Bounds on the width of the lowest band of a planar rotor in the potential −6 cos φ + 5 cos 2φ + cos 6φ

A planar rotor has H = (n − g)² + V in units of its rotational constant, with V = −6 cos φ + 5 cos 2φ + cos 6φ and n = −i d/dφ on functions of period 2π. A flux of g quanta threads its ring. Bound the width of the lowest band, Δ, which is the ground energy at g = ½ minus that at g = 0.

Bounds, including derived ones, are rounded outwards (lower ones down, upper ones up). The relative width of Δ's interval comes from the printed numbers.

Gauging g away makes ψ periodic at g = 0 and antiperiodic at g = ½. Let E₀ be the lowest periodic level, and E₊ and E₋ the lowest even and odd antiperiodic ones, so that Δ = min(E₊, E₋) − E₀. In z = cos φ, V = 32z⁶ − 48z⁴ + 28z² − 6z − 6. Each of these states has the sign of a known function G, so μₜ = ∫zᵗ Gψ dφ are moments of a positive measure (Handy and Bessis). Write (H − E)Gh = GR, with primes for d/dz. Then ∫GRψ = 0 for h = zᵗ is their recursion, and their Hankel minors are nonnegative.
For E₀, with G = 1 and μ₀ = 1:
  R = (z² − 1)h″ + zh′ + (32z⁶ − 48z⁴ + 28z² − 6z − 6 − E)h
  32μₜ₊₆ − 48μₜ₊₄ + 28μₜ₊₂ − 6μₜ₊₁ + [(t² − 6) − E]μₜ − t(t − 1)μₜ₋₂ = 0
  μ₆ = (6 + E + 6μ₁ − 28μ₂ + 48μ₄)/32
  μ₇ = (5μ₁ + Eμ₁ + 6μ₂ − 28μ₃ + 48μ₅)/32
  μ₈ = (22 + 3E + 18μ₁ − 80μ₂ + 2Eμ₂ + 12μ₃ + 88μ₄)/64
  μ₄μ₆ − μ₅² = (6μ₄ + Eμ₄ + 6μ₁μ₄ − 28μ₂μ₄ + 48μ₄² − 32μ₅²)/32 ≥ 0
For E₊, with G = cos(φ/2) and μ₀ = 1:
  R = (z² − 1)h″ + (2z − 1)h′ + (32z⁶ − 48z⁴ + 28z² − 6z − 5.75 − E)h
  32μₜ₊₆ − 48μₜ₊₄ + 28μₜ₊₂ − 6μₜ₊₁ + [0.25(4t² + 4t − 23) − E]μₜ − tμₜ₋₁ − t(t − 1)μₜ₋₂ = 0
  μ₆ = (23 + 4E + 24μ₁ − 112μ₂ + 192μ₄)/128
  μ₇ = (4 + 15μ₁ + 4Eμ₁ + 24μ₂ − 112μ₃ + 192μ₅)/128
  μ₈ = (85 + 12E + 88μ₁ − 338μ₂ + 8Eμ₂ + 48μ₃ + 352μ₄)/256
  μ₄μ₆ − μ₅² = (23μ₄ + 4Eμ₄ + 24μ₁μ₄ − 112μ₂μ₄ + 192μ₄² − 128μ₅²)/128 ≥ 0
For E₋, with G = sin(φ/2) and μ₀ = 1:
  R = (z² − 1)h″ + (2z + 1)h′ + (32z⁶ − 48z⁴ + 28z² − 6z − 5.75 − E)h
  32μₜ₊₆ − 48μₜ₊₄ + 28μₜ₊₂ − 6μₜ₊₁ + [0.25(4t² + 4t − 23) − E]μₜ + tμₜ₋₁ − t(t − 1)μₜ₋₂ = 0
  μ₆ = (23 + 4E + 24μ₁ − 112μ₂ + 192μ₄)/128
  μ₇ = (−4 + 15μ₁ + 4Eμ₁ + 24μ₂ − 112μ₃ + 192μ₅)/128
  μ₈ = (85 + 12E + 56μ₁ − 338μ₂ + 8Eμ₂ + 48μ₃ + 352μ₄)/256
  μ₄μ₆ − μ₅² = (23μ₄ + 4Eμ₄ + 24μ₁μ₄ − 112μ₂μ₄ + 192μ₄² − 128μ₅²)/128 ≥ 0

An h with R > 0 contradicts this, and so excludes E. For G = 1 and E = −3.1,
  h = z⁶ − 0.4z⁵ − 1.6z⁴ + 1.3z³ + 1.5z² − 1.5z − 1.22
  h′ = 6z⁵ − 2z⁴ − 6.4z³ + 3.9z² + 3z − 1.5
  h″ = 30z⁴ − 8z³ − 19.2z² + 7.8z + 3
  R = 32z¹² − 12.8z¹¹ − 99.2z¹⁰ + 60.8z⁹ + 152.8z⁸ − 127.6z⁷ − 120.34z⁶ + 109.16z⁵ + 41.8z⁴ − 35.07z³ − 4.31z² + 2.37z + 0.538
R is positive for −1 < z < 1, with minimum 0.029 at z ≈ 0.498. Here h changes sign at z ≈ −0.786. Kept only where h < 0, so that hR < 0, the test function is a trial state of energy below E, so E₀ < −3.1.
For G = cos(φ/2) and E = −3.7,
  h = −z⁶ + 2z⁴ − 0.55z³ − 2z² + 0.76z + 1.53
  h′ = −6z⁵ + 8z³ − 1.65z² − 4z + 0.76
  h″ = −30z⁴ + 24z² − 3.3z − 4
  R = −32z¹² + 112z¹⁰ − 17.6z⁹ − 188z⁸ + 56.72z⁷ + 161.01z⁶ − 57.88z⁵ − 60.24z⁴ + 19.8075z³ + 8.03z² − 1.918z + 0.1035
R is positive for −1 < z < 1, with minimum 0.0054 at z ≈ 0.0989. As h > 0 too, the local energy E + R/h exceeds E, and E₊ > −3.7 (Barta).
The table has the best bounds found as more moments are used, each with an exactly checked h. Diagonalization guides the search for E.

moments up to | E₀ | E₊ | E₋ | Δ | seconds
z⁶ | [−6.34, 12.09] | [−6.09, 12.31] | [−6.09, 12.31] | ≤ 18.7 | 0.09
z⁸ | [−4.85, 0.27] | [−4.58, −2.46] | [−4.79, 1.99] | ≤ 2.39 | 0.1
z¹⁰ | [−4.33, −2.57] | [−4.36, −2.55] | [−3.76, −2.07] | ≤ 1.78 | 0.1
z¹² | [−3.69, −3.21] | [−3.67, −3.23] | [−3.37, −2.56] | ≤ 0.46 | 0.1
z¹⁶ | [−3.470, −3.449] | [−3.470, −3.447] | [−3.031, −3.010] | ≤ 0.023 | 0.2
z²⁰ | [−3.45970, −3.45900] | [−3.45848, −3.45835] | [−3.02080, −3.02005] | [0.00052, 0.00135] | 0.5
z²⁴ | [−3.4593515, −3.4593417] | [−3.4584143, −3.4584067] | [−3.020450, −3.020431] | [0.0009274, 0.0009448] | 0.6
z²⁸ | [−3.459346598, −3.459346502] | [−3.45841055, −3.45841044] | [−3.02044064, −3.02044051] | [0.000935952, 0.000936158] | 0.9

The last interval for Δ has a width of 2.2×10⁻⁴ times its midpoint. At g = ½ the ground state is even about φ = 0 in this gauge, and the first excitation energy lies in [0.43796980, 0.43797004].

The same method gives Δ as the moment of inertia is scaled, with V and the unit of energy kept.

factor | Δ
0.5 | [0.0140423, 0.0140459]
1 | [0.000935952, 0.000936158]
2 | [0.000020893, 0.000020916]
3 | [0.000001079481, 0.000001079542]